Ising model on the square-hexagon-dodecagon lattice, with J₁, J₁′, J₂, J₃, J₄ and J₅

The infinite square-hexagon-dodecagon lattice has sites (1,−4), (3,−4), (4,−3), (4,−1), (−4,1), (3,1), (4,2), (−4,3), (1,3), (−3,4), (−1,4), (2,4), repeated with periods (5,5) and (−5,10), with metric R² = x² + xy + y². Each site has a spin σ = ±1, and H = Σ J σᵢσⱼ, counting each pair once, with couplings labelled by symmetry class.

class | R² | example | pairs per site
1 | 3 | (3,1) to (4,2) | 1/2
1′ | 3 | (4,−1) to (3,1) | 1/2
2 | 4 | (3,1) to (1,3) | 1/2
3 | 7 | (4,2) to (1,3) | 1/2
4 | 9 | (3,1) to (6,1) | 1
5 | 12 | (7,−1) to (3,1) | 1/2

Bound the ground-state energy per site, E₀, for (J₁, J₁′, J₂, J₃, J₄, J₅) = (−5, 5, −3, 2, 1, −3), (10, 10, 8, −7, 9, −9), (5, 1, −2, 1, 3, 3) and (−20, −21, −6, 4, −6, 4).

With spatial averages C = ⟨σᵢσⱼ⟩, the energy per site is E = (1/2)J₁C₁ + (1/2)J₁′C₁′ + (1/2)J₂C₂ + (1/2)J₃C₃ + J₄C₄ + (1/2)J₅C₅. An inequality that holds in every state of a small cluster can be averaged over all the cluster's symmetry images. That makes it a linear constraint on these moments in any configuration, periodic or not. Below, a, b, c, … are the values on a cluster's sites, in order, and brackets give the classes of their pairs. Each step adds a constraint that the last optimum violates, and minimizes E again. The steps were picked from a wider search, with the final certificate known.

For (−5, 5, −3, 2, 1, −3), E = −(5/2)C₁ + (5/2)C₁′ − (3/2)C₂ + C₃ + C₄ − (3/2)C₅. Term by term, E ≥ −10 at the moments (C₁, C₁′, C₂, C₃, C₄, C₅) = (1, −1, 1, −1, −1, 1).
On the right triangle a (3,1), b (4,2), c (1,3) [ab in class 1; ac in 2; bc in 3], ⟨(b+c−a)²⟩ = 3 − 2C₁ − 2C₂ + 2C₃ ≥ 1, as the sum is odd, so L₁ = 1 − C₁ − C₂ + C₃ ≥ 0. It was −2 at the last optimum; now linear programming gives E ≥ −8 at (1, −1, 1, 1, −1, 1).
On the right triangle a (7,−1), b (3,1), c (4,2) [bc in 1; ac in 4; ab in 5], (a−b+c)² ≥ 1 gives L₂ = 1 − C₁ + C₄ − C₅ ≥ 0. It was −2; now E ≥ −6 at (1, −1, 1, 1, 1, 1).
On (4,−1), (3,1), (4,2) [bc in 1; ab in 1′; ac in 4], (a+b−c)² ≥ 1 gives L₃ = 1 − C₁ + C₁′ − C₄ ≥ 0. It was −2; now E ≥ −11/2 at (0, −1, 1, 0, 0, 1).
On (4,−1), (3,1), (6,1) [ab in 1′; bc in 4; ac in 5], (a+b−c)² ≥ 1 gives L₄ = 1 + C₁′ − C₄ − C₅ ≥ 0. It was −1; now E ≥ −16/3 at (1/3, −1, 1, 1/3, −1/3, 1/3).
The certificate is E + 16/3 = L₁ + (4/3)L₂ + (1/6)L₃ + (1/6)L₄ + (13/6)(1 + C₁′) + (1/2)(1 − C₂), in which no term is negative. From above, a search of periodic cells suggests σ = −1 only at (2,−11), (2,−6), (4,−6), (3,1), (6,1), (8,1), (−11,2), (−6,2), (1,3), (−6,4), (1,6), (1,8), with periods (5,5), (15,−15) (24-site cell). Per cell 4 of 12, 12 of 12, 0 of 12, 4 of 12, 16 of 24 and 4 of 12 pairs are antiparallel, which matches the optimum, so E₀ = −16/3.
Relative to the ordering energy (a uniformly random configuration’s energy minus this one’s), 16/3, the gap went 88%, 50%, 13%, 3.1%, 0, and dropping one constraint reopens it to 31% (L₁), 50% (L₂), 3.1% (L₃) or 3.1% (L₄). For general couplings the multipliers are J₃/2 on L₁, (2J₄ − J₁ − J₃ − J₅)/6 on L₂, (J₅ − 2J₁ − 2J₃ − 2J₄)/6 on L₃, (J₁ + J₃ − 2J₄ − 2J₅)/6 on L₄, (J₁ + 3J₁′ + J₃ + 4J₄ + J₅)/6 on (1 + C₁′) and (−J₂ − J₃)/2 on (1 − C₂). Varying J₅ alone, the proof holds for −4 ≤ J₅ ≤ −5/2.

For (10, 10, 8, −7, 9, −9), E = 5C₁ + 5C₁′ + 4C₂ − (7/2)C₃ + 9C₄ − (9/2)C₅. With L₁ to L₄, E ≥ −31 at (−1, −1, −1, 1, −1, 1).
On the sites of L₃, (a+b+c)² ≥ 1 gives L₅ = 1 + C₁ + C₁′ + C₄ ≥ 0. It was −2; now E ≥ −21 at (−1, 1, −1, 1, −1, 1).
On (6,−2), (3,1), (6,1) [all pairs in class 4], (a+b+c)² ≥ 1 gives L₆ = 1 + 3C₄ ≥ 0. It was −2; now E ≥ −55/3 at (−1, 1/3, −1, 1, −1/3, 1).
On the sites of L₂, (b+c−a)² ≥ 1 gives L₇ = 1 + C₁ − C₄ − C₅ ≥ 0. It was −2/3, but (−1/3, −1/3, −1, 1, −1/3, 1) still reaches −55/3.
On the sites of L₁, (a−b+c)² ≥ 1 gives L₈ = 1 − C₁ + C₂ − C₃ ≥ 0. It was −2/3; now E ≥ −16 at (−1/3, −1/3, −1, 1/3, −1/3, 1).
The certificate is E + 16 = 5L₅ + (5/2)L₆ + (7/2)L₇ + (7/2)L₈ + (1/2)(1 + C₂) + (1 − C₅). Take σ = −1 only where x − y ≡ 1, 2 mod 6 (24-site cell). Per cell 8 of 12, 8 of 12, 12 of 12, 4 of 12, 16 of 24 and 0 of 12 pairs are antiparallel, which matches the optimum, so E₀ = −16.
Relative to the ordering energy, 16, the gap went 94%, 31%, 15%, 15%, 0, and dropping one constraint reopens it to 38% (L₅), 31% (L₆), 15% (L₇) or 15% (L₈). As C₁′ = −1/3 + L₅ − (2/3)L₆ − L₇ + (1 − C₅), any configuration within ε of E₀ has −1/3 − (2/7)ε ≤ C₁′ ≤ −1/3 + ε.

For (5, 1, −2, 1, 3, 3), E = (5/2)C₁ + (1/2)C₁′ − C₂ + (1/2)C₃ + 3C₄ + (3/2)C₅. With L₁ to L₈, E ≥ −19/3 at (−1, 1/3, 1, −1, −1/3, −1).
On the sites of L₂, (a+b+c)² ≥ 1 gives L₉ = 1 + C₁ + C₄ + C₅ ≥ 0. It was −4/3; now E ≥ −13/3 at (−1, 1/3, 1, −1, −1/3, 1/3).
The certificate is E + 13/3 = (1/2)L₅ + (1/3)L₆ + (3/2)L₉ + (1/2)(1 + C₁) + (1 − C₂) + (1/2)(1 + C₃). Take σ = −1 only at (4,−3), (4,−1), (3,1), (6,1), (8,1), (1,3), with periods (5,5), (−5,10) (12-site cell). Per cell 6 of 6, 2 of 6, 0 of 6, 6 of 6, 8 of 12 and 2 of 6 pairs are antiparallel, which matches the optimum, so E₀ = −13/3.
Relative to the ordering energy, 13/3, the gap went 46%, 0, and dropping one constraint reopens it to 15% (L₅), 15% (L₆) or 46% (L₉). For general couplings the multipliers are J₁′/2 on L₅, (2J₄ − J₁′ − J₅)/6 on L₆, J₅/2 on L₉, (J₁ − J₁′ − J₅)/2 on (1 + C₁), −J₂/2 on (1 − C₂) and J₃/2 on (1 + C₃). Varying J₅ alone, the proof holds for 0 ≤ J₅ ≤ 4.

For (−20, −21, −6, 4, −6, 4), E = −10C₁ − (21/2)C₁′ − 3C₂ + 2C₃ − 6C₄ + 2C₅. With L₁ to L₉, E ≥ −59/2 at (1, 1, 1, 1, 1, −1).
On the sites of L₄, (a−b+c)² ≥ 1 gives L₁₀ = 1 − C₁′ − C₄ + C₅ ≥ 0. It was −2; now E ≥ −51/2 at (1, 1, 1, 1, 1, 1).
The certificate is E + 51/2 = 2L₁ + 2L₁₀ + 8(1 − C₁) + (17/2)(1 − C₁′) + (1 − C₂) + 4(1 − C₄). Take σ = +1 everywhere. Per cell 0 of 6, 0 of 6, 0 of 6, 0 of 6, 0 of 12 and 0 of 6 pairs are antiparallel, which matches the optimum, so E₀ = −51/2.
Relative to the ordering energy, 51/2, the gap went 16%, 0, and dropping one constraint reopens it to 16% (L₁) or 16% (L₁₀). As C₃ = 1 + L₁ − (1 − C₁) − (1 − C₂), and C₃ ≤ 1 always, any configuration within ε of E₀ has 1 − ε ≤ C₃ ≤ 1.

The searches whose results were kept took under 0.01 s, with candidate clusters and inequalities already listed.